Handy–Bessis bounds for a symmetric top in the potential −8 cos θ + 15 cos⁴θ, with M = 1 and K = −1

A symmetric top, whose axis is at an angle θ to a field, has H = J² + V with V = −8 cos θ + 15 cos⁴θ. Energies are in units of the rotational constant B, and leave out the constant (A − B)K². The angular momentum is M = 1 about the field and K = −1 about the axis, and J is not truncated. Bound the lowest level of this sector, E₀.

Bounds, including derived ones, are rounded outwards (lower ones down, upper ones up). Widths and widening factors come from the printed numbers.

Let z = cos θ, with a prime for d/dz. The lowest state has no node, so μₜ = ∫zᵗ Gψ dz, with G = (1 − z), are the moments of a positive measure. For a test function Gh, (H − E)Gh = GR with
  R = (z² − 1)h″ + (4z + 2)h′ + (15z⁴ − 8z + 2 − E)h.
At E = E₀, ∫GRψ dz = 0. Taking h = zᵗ gives
  15μₜ₊₄ − 8μₜ₊₁ + [(t + 1)(t + 2) − E]μₜ + 2tμₜ₋₁ − t(t − 1)μₜ₋₂ = 0
With μ₀ = 1, in terms of E, μ₁, μ₂ and μ₃,
  μ₄ = (−2 + E + 8μ₁)/15
  μ₅ = (−2 − 6μ₁ + Eμ₁ + 8μ₂)/15
  μ₆ = (2 − 4μ₁ − 12μ₂ + Eμ₂ + 8μ₃)/15
  μ₇ = (−16 + 8E + 154μ₁ − 90μ₂ − 300μ₃ + 15Eμ₃)/225

Their Hankel matrix must be positive, also when weighted by 1 − z². For instance,
  μ₂μ₄ − μ₃² = (−2μ₂ + Eμ₂ + 8μ₁μ₂ − 15μ₃²)/15 ≥ 0
  μ₄μ₆ − μ₅² = (−8 + 2E + 56μ₂ − 14Eμ₂ + E²μ₂ − 16μ₃ + 8Eμ₃ − 68μ₁² + 12Eμ₁² − E²μ₁² − 8Eμ₁μ₂ + 64μ₁μ₃ − 64μ₂²)/225 ≥ 0
Where that fails, some h has R > 0, which the integral above forbids at E₀. At E = 3,
  h = z² + 2z + 1.2
  h′ = 2z + 2
  h″ = 2
  R = 15z⁶ + 30z⁵ + 18z⁴ − 8z³ − 7z² + 0.4z + 0.8
R is positive for −1 < z < 1, with minimum 0.16 at z ≈ 0.393. As h > 0 too, the local energy E + R/h exceeds E, and E₀ > 3 (Barta).
At E = 3.65,
  h = −z⁶ − 50z⁵ − 70z⁴ − 14z³ + 100z² + 195z + 111.4
  h′ = −6z⁵ − 250z⁴ − 280z³ − 42z² + 200z + 195
  h″ = −30z⁴ − 1000z³ − 840z² − 84z + 200
  R = −15z¹⁰ − 750z⁹ − 1050z⁸ − 202z⁷ + 1847.65z⁶ + 1555.5z⁵ − 531.5z⁴ − 588.9z³ + 31z² + 51.05z + 6.19
R is positive for −1 < z < 1, with minimum 0.65 at z ≈ −0.183. Also h > 0, so E₀ > 3.65.
At E = 4.7,
  h = z⁴ + z³ − z² − 2.5z − 1.26
  h′ = 4z³ + 3z² − 2z − 2.5
  h″ = 12z² + 6z − 2
  R = 15z⁸ + 15z⁷ − 15z⁶ − 45.5z⁵ − 1.6z⁴ + 31.3z³ + 6.7z² − 3.17z + 0.402
R is positive for −1 < z < 1, with minimum 0.17 at z ≈ 0.128. Here h changes sign at z ≈ −0.802. Kept only where h < 0, so that hR < 0, the test function is a trial state of energy below E, so E₀ < 4.7.
At E = 3.8,
  h = z⁶ + 3z⁵ + 3z⁴ + 0.62z³ − 4.1z² − 8.42z − 4.808
  h′ = 6z⁵ + 15z⁴ + 12z³ + 1.86z² − 8.2z − 8.42
  h″ = 30z⁴ + 60z³ + 36z² + 3.72z − 8.2
  R = 15z¹⁰ + 45z⁹ + 45z⁸ + 1.3z⁷ − 33.3z⁶ − 23.7z⁵ + 1.52z⁴ + 6.844z³ + 1.46z² − 0.18z + 0.0144
R is positive for −1 < z < 1, with minimum 0.0099 at z ≈ 0.0465. Here h < 0, so the local energy E + R/h is below E, and E₀ < 3.8.
The table has the best bounds found as more moments are used, each with an exactly checked h. Diagonalization guides the search for E. The interval's width is relative to the first excitation energy in this sector, E₁ − E₀ ≈ 7.07.

moments up to | matrix size | E₀ | width | seconds
z⁴ | 3 | [−1.1, 25.2] | 3.7 | 0.03
z⁶ | 4 | [3.1, 8.9] | 0.82 | 0.04
z⁸ | 5 | [3.32, 4.5] | 0.17 | 0.03
z¹⁰ | 6 | [3.68, 3.795] | 0.016 | 0.04
z¹² | 7 | [3.756, 3.773] | 0.0024 | 0.05
z¹⁴ | 8 | [3.7650, 3.7665] | 2.1×10⁻⁴ | 0.06
z¹⁶ | 9 | [3.765523, 3.76563] | 1.5×10⁻⁵ | 0.07
z²⁰ | 11 | [3.76556907, 3.76556940] | 4.7×10⁻⁸ | 0.1

With moments up to z¹⁰: leaving out the matrix weighted by 1 − z² widens the interval to [3.55, 3.796], by a factor of 2.1.

E₀ is concave in the coefficient of z in V, with slope ⟨z⟩. The same method gives E₀ ≥ 3.656825 at −8.6 and E₀ ≥ 3.862385 at −7.4. The chords to E₀ ≤ 3.76556940 at −8 put ⟨z⟩ in [0.161, 0.182], and diagonalization gives 0.171.

Perturbation theory about the free top multiplies its lowest state by 1 + h₁ + h₂ + …, with
  h₁ = (264z − 66z² + 20z³ − 45z⁴)/84
  h₂ = (−21874392z + 68186232z² − 36207840z³ + 12952200z⁴ − 23808120z⁵ + 5404700z⁶ − 1171800z⁷ + 1488375z⁸)/16299360
Its partial sums, of the terms as rounded, compare with the best bounds on E₀ as follows.

order | energy term | sum | (sum − nearer bound)/(E₁ − E₀)
0 and 1 | 69/7 ≈ 9.86 | 9.86 | 0.86
2 | ≈ −11.05 | −1.19 | −0.70
3 | ≈ −0.94 | −2.13 | −0.83
4 | ≈ 17.83 | 15.70 | 1.7
5 | ≈ 10.18 | 25.88 | 3.1
6 | ≈ −63.38 | −37.50 | −5.8

Let E* be the lowest level for M = 2. With test functions (1 − z)^(3/2) (1 + z)^(1/2) h,
  R = (z² − 1)h″ + (6z + 2)h′ + (15z⁴ − 8z + 6 − E)h
  15μₜ₊₄ − 8μₜ₊₁ + [(t + 2)(t + 3) − E]μₜ + 2tμₜ₋₁ − t(t − 1)μₜ₋₂ = 0
  μ₄ = (−6 + E + 8μ₁)/15
  μ₅ = (−2 − 12μ₁ + Eμ₁ + 8μ₂)/15
  μ₆ = (2 − 4μ₁ − 20μ₂ + Eμ₂ + 8μ₃)/15
At E = 7.2,
  h = z² + 3z + 2.3
  h′ = 2z + 3
  h″ = 2
  R = 15z⁶ + 45z⁵ + 34.5z⁴ − 8z³ − 11.2z² + 1.24
R is positive for −1 < z < 1, with minimum 0.30 at z ≈ 0.366. Also h > 0, so E* > 7.2.
At E = 7.72,
  h = z⁶ + 4z⁵ + 4.2z⁴ + 0.67z³ − 4.6z² − 12.94z − 9.71
  h′ = 6z⁵ + 20z⁴ + 16.8z³ + 2.01z² − 9.2z − 12.94
  h″ = 30z⁴ + 80z³ + 50.4z² + 4.02z − 9.2
  R = 15z¹⁰ + 60z⁹ + 63z⁸ + 2.05z⁷ − 36.72z⁶ − 22.58z⁵ + 2.966z⁴ + 5.3276z³ + 0.652z² − 0.1232z + 0.0212
R is positive for −1 < z < 1, with minimum 0.013 at z ≈ −0.425. Here h < 0, so the local energy E + R/h is below E, and E* < 7.72.
Moments up to z²⁰ put E* in [7.70645546, 7.70645558], and E* − E₀ in [3.94088606, 3.94088651].